Proving Temple's hypothesis for ¹Σ⁺, ³Σ⁺ and ³Π in Li₂H₂⁶⁺ (line with spacings R, 2R/3 and R, R = 1.25 bohr)

Two electrons move in the continuum around fixed nuclei: Li(1), H(1), Li(2) and H(2) lie on a line in that order, with spacings R, 2R/3 and R, where R = 1.25. In atomic units Ĥ = h₁ + h₂ + 1/r₁₂, with h = −∇²/2 − 3/r_Li(1) − 1/r_H(1) − 3/r_Li(2) − 1/r_H(2). Energies omit the nuclear repulsion, 3/0.8333 + 2·3/1.25 + 1/2.0833 + 9/2.0833 + 3/3.3333 ≈ 14.100. The point group is C∞v, of whose rotations about the z axis only multiples of 45° are used to sort the states. In each of the sectors ¹Σ⁺ (totally symmetric), ³Σ⁺ and ³Π (transforming like x), the levels are E₀ ≤ E₁ ≤ …, with each multiplet counted once. How much repulsion must a bound on E₁ keep for Temple's inequality to bound E₀?

Bounds are rounded outwards (lower ones and ρ down, upper ones up). Gaps and widths come from the printed numbers, and the gaps are rounded up.

For a normalized ψ of K symmetrized correlated Gaussians, λ = ⟨Ĥ⟩ is an upper bound and r = (Ĥ − λ)ψ is the residual. If λ < ρ ≤ E₁, then (Ĥ − E₀)(Ĥ − ρ) ≥ 0, which gives Temple's E₀ ≥ λ − ‖r‖²/(ρ − λ). Even with half its kinetic energy, h is certified to stay above −14.4. So with T the electrons' kinetic energy and any s > 0, Ĥ + c ≥ (T + s)/2 for c = 28.8 + s/2. Dividing the product by Ĥ + c discounts the residual's short wavelengths, and gives the weighted bound E₀ ≥ λ − μ(ρ + c)/(ρ − λ) for a certified μ ≥ 2⟨r|(T + s)⁻¹|r⟩. Both norms are rounded up far enough to cover the rounding of λ.

The states of h below −2.21 are counted by the eigenvalues above 1 of its Birman–Schwinger kernel. Expanding that in 1540 Sturmians, with a bound on the rest, shows that eigenvalue number 16 is at most 0.973, so there are only 15: 7×σ + 3×π + δ. Gaussian orbitals |i⟩ approximate those, and 3×π + 5×σ + δ more, marked °, allow for correlation. Bounds on their residuals prove h ≥ Σ eᵢ|i⟩⟨i| − 2.21(1 − P), where P projects on all 28. These are the main ones used below, with their radius about the centre of charge, their mean inverse distance from each kind of centre (which shows where they sit) and their e:

orbital | √⟨r²⟩ | ⟨1/r_Li(1)⟩ | ⟨1/r_H(1)⟩ | ⟨1/r_Li(2)⟩ | ⟨1/r_H(2)⟩ | e
1σ | 0.870 | 0.54 | 1.32 | 2.91 | 0.75 | −8.001
2σ | 1.39 | 2.88 | 0.87 | 0.58 | 0.32 | −7.094
3σ | 1.13 | 0.95 | 1.55 | 1.13 | 0.64 | −4.731
1π | 1.38 | 0.60 | 0.90 | 0.88 | 0.51 | −3.930
4σ | 1.9 | 0.45 | 0.64 | 1.04 | 1.16 | −3.689
2π | 1.8 | 0.76 | 0.67 | 0.66 | 0.47 | −3.138
7σ | 2.3 | 0.67 | 0.71 | 0.65 | 0.42 | −2.345
3π | 2.5 | 0.44 | 0.56 | 0.55 | 0.51 | −2.277
4π° | 1.6 | 0.99 | 0.76 | 0.90 | 0.48 | −1.992
8σ° | 1.9 | 0.56 | 0.77 | 1.94 | 0.83 | −1.758
5π° | 1.9 | 0.80 | 0.78 | 0.89 | 0.48 | −1.519
10σ° | 1.9 | 0.90 | 1.17 | 1.00 | 1.12 | −1.145
11σ° | 2.1 | 2.17 | 0.70 | 0.81 | 0.44 | −0.822

Without repulsion a configuration has its bare energy, the sum of its e. A state with an electron outside P is only known to lie above −8.001 − 2.21 = −10.211, a ceiling on every bound from these orbitals. Bazley's projection restores part of the repulsion: by Cauchy–Schwarz, 1/r₁₂ is at least the operator that is (Q r₁₂ Q)⁻¹ on a set Q of configurations and 0 elsewhere, so that replacement lowers every level. A bound is set either by an eigenvalue of the matrix inside Q or by something left outside. Q starts from the lowest two configurations. Each later step adds the lowest one outside if that holds the bound down, and otherwise the one that gains most at that step. The first few give a certificate: with their bare energies D on a diagonal and a rounded matrix M ≥ Q r₁₂ Q, completing squares in D + M⁻¹ − x leaves as many negative ones as there are eigenvalues below x. That is done with the exact M⁻¹ and shown rounded, without terms under 0.0005, and rounding M and x can leave it a little below the table's row for the same configurations. The conclusions use each table's last row, and not these short certificates. Each table also shows how far below λ the two bounds on E₀ fall with that ρ, rounded up.

¹Σ⁺ has 12·13/2 (σ⊗σ) + 6·7/2 (π⊗π) + 2·3/2 (δ⊗δ) = 102 configurations. With K = 256 (51 s), λ = −14.658032, ‖r‖² = 0.661, s = 5, c = 31.3 and μ = 1.71×10⁻⁵.

added to Q | its bare energy | ρ set by | ρ | ρ − λ | Temple gap | weighted gap
nothing |  | 1σ 2σ | −15.095 | −0.436968 | no bound | no bound
(1σ)² | −8.001 − 8.001 = −16.002 | Q's matrix | −14.700 | −0.041968 | no bound | no bound
1σ 2σ | −8.001 − 7.094 = −15.095 | Q's matrix | −14.435 | 0.223032 | 2.97 | 0.001294
1σ 4σ | −8.001 − 3.689 = −11.690 | Q's matrix | −14.402 | 0.256032 | 2.59 | 0.001129
1σ 8σ° | −8.001 − 1.758 = −9.759 | Q's matrix | −14.377 | 0.281032 | 2.36 | 0.001030
1σ 3σ | −8.001 − 4.731 = −12.732 | Q's matrix | −14.353 | 0.305032 | 2.17 | 0.000951
1σ 11σ° | −8.001 − 0.822 = −8.823 | Q's matrix | −14.347 | 0.311032 | 2.13 | 0.000933
all 102 |  | Q's matrix | −14.275 | 0.383032 | 1.73 | 0.000761

In this order it takes two configurations to lift ρ above λ. For the first three, with x = −14.405:

rows of M | rows of M⁻¹, to four decimals | diagonal of D + M⁻¹ − x
0.769  −0.228  −0.204 | 1.4048  0.1764  0.1965 | −0.1922
−0.228  1.915  −0.089 | 0.1764  0.5457  0.0550 | −0.1443
−0.204  −0.089  1.538 | 0.1965  0.0550  0.6794 | 3.3944

The quadratic form is about 3.394(v₃ + 0.058v₁ + 0.016v₂)² − 0.204(v₁ − 0.851v₂)² + 0.0022v₂². Outside Q nothing is below (2σ)² at −14.188, so E₁ ≥ −14.405, against the table's −14.402.

³Σ⁺ has 12·11/2 (σ⊗σ) + 6·5/2 (π⊗π) + 2·1/2 (δ⊗δ) = 82 configurations. With K = 256 (49 s), λ = −14.5647872, ‖r‖² = 0.497, s = 5, c = 31.3 and μ = 6.28×10⁻⁶.

added to Q | its bare energy | ρ set by | ρ | ρ − λ | Temple gap | weighted gap
nothing |  | 1σ 3σ | −12.732 | 1.8327872 | 0.272 | 0.0000637
1σ 2σ | −8.001 − 7.094 = −15.095 | 1σ 3σ | −12.732 | 1.8327872 | 0.272 | 0.0000637
1σ 3σ | −8.001 − 4.731 = −12.732 | Q's matrix | −11.992 | 2.5727872 | 0.194 | 0.0000472
1σ 7σ | −8.001 − 2.345 = −10.346 | Q's matrix | −11.972 | 2.5927872 | 0.192 | 0.0000469
3σ 4σ | −4.731 − 3.689 = −8.420 | Q's matrix | −11.961 | 2.6037872 | 0.191 | 0.0000467
1σ 10σ° | −8.001 − 1.145 = −9.146 | Q's matrix | −11.951 | 2.6137872 | 0.191 | 0.0000465
3σ 8σ° | −4.731 − 1.758 = −6.489 | Q's matrix | −11.946 | 2.6187872 | 0.190 | 0.0000465
all 82 |  | Q's matrix | −11.917 | 2.6477872 | 0.188 | 0.0000460

Dropping the repulsion already gives ρ > λ. For the first three, with x = −11.974:

rows of M | rows of M⁻¹, to four decimals | diagonal of D + M⁻¹ − x
2.024  −0.195  0.088 | 0.5011  0.0690  −0.0089 | −2.6199
−0.195  1.374  −0.333 | 0.0690  0.7629  0.1046 | 0.0049
0.088  −0.333  2.371 | −0.0089  0.1046  0.4368 | 2.0648

The quadratic form is about −2.620(v₁ − 0.026v₂ + 0.003v₃)² + 2.065(v₃ + 0.051v₂)² + 0.0015v₂². Outside Q nothing is below 2σ 3σ at −11.825, so E₁ ≥ −11.974, against the table's −11.972.

³Π has 12·6 (σ⊗π) + 6·2 (π⊗δ) = 84 configurations. With K = 256 (71 s), λ = −11.19915, ‖r‖² = 0.545, s = 10, c = 33.8 and μ = 6.32×10⁻⁵. This ψ also reaches ³Φ, which Bazley's bound puts above −10.211.

added to Q | its bare energy | ρ set by | ρ | ρ − λ | Temple gap | weighted gap
nothing |  | 1σ 2π | −11.139 | 0.06015 | 9.07 | 0.02382
1σ 1π | −8.001 − 3.930 = −11.931 | 1σ 2π | −11.139 | 0.06015 | 9.07 | 0.02382
1σ 2π | −8.001 − 3.138 = −11.139 | 2σ 1π | −11.024 | 0.17515 | 3.12 | 0.00822
2σ 1π | −7.094 − 3.930 = −11.024 | Q's matrix | −10.607 | 0.59215 | 0.921 | 0.00248
1σ 5π° | −8.001 − 1.519 = −9.520 | Q's matrix | −10.587 | 0.61215 | 0.891 | 0.00240
1σ 4π° | −8.001 − 1.992 = −9.993 | Q's matrix | −10.581 | 0.61815 | 0.882 | 0.00238
2σ 3π | −7.094 − 2.277 = −9.371 | Q's matrix | −10.579 | 0.62015 | 0.879 | 0.00237
all 84 |  | Q's matrix | −10.562 | 0.63715 | 0.856 | 0.00231

Dropping the repulsion already gives ρ > λ. For the first three, with x = −10.608:

rows of M | rows of M⁻¹, to four decimals | diagonal of D + M⁻¹ − x
1.515  −0.294  −0.062 | 0.6811  0.1026  0.0261 | −0.6419
−0.294  1.971  −0.080 | 0.1026  0.5237  0.0250 | −0.0073
−0.062  −0.080  1.931 | 0.0261  0.0250  0.5197 | 0.1037

The quadratic form is about −0.642(v₁ − 0.160v₂ − 0.041v₃)² + 0.105(v₃ + 0.278v₂)² + 0.0010v₂². Outside Q nothing is below 1σ 3π at −10.278, so E₁ ≥ −10.608, against the table's −10.607.

Below, E₀ is enclosed by λ and the smallest gap. Separate Ritz calculations bound E₁ from above. The width of E₀'s enclosure is given relative to the ionization energy (the ion's ground energy, from a separate trial function, less this level's upper bound: −7.998 + 14.658 = 6.660 for ¹Σ⁺, −7.998 + 14.564 = 6.566 for ³Σ⁺, −7.998 + 11.199 = 3.201 for ³Π).

sector | leading configurations of E₀ → E₁ (uncertified) | E₀ | width | E₁ | E₁ − E₀
¹Σ⁺ | 1σ 2σ (67%) → (1σ)² (65%) | [−14.658793, −14.658032] | 0.011% | [−14.275, −14.148] | [0.383, 0.511]
³Σ⁺ | 1σ 2σ (over 99%) → 1σ 3σ (98%) | [−14.5648332, −14.5647872] | 0.00070% | [−11.917, −11.890] | [2.647, 2.675]
³Π | 1σ 1π (95%) → 1σ 2π (78%) | [−11.20146, −11.19915] | 0.072% | [−10.562, −10.535] | [0.637, 0.667]

The second Ritz value of ψ's Gaussians, −11.874 in ³Σ⁺ and −10.532 in ³Π, is above E₁ and would be a false ρ. The lowest triplet is ³Σ⁺, as the same methods give ³Π ≥ −11.20146 and at least −10.211 in every other sector.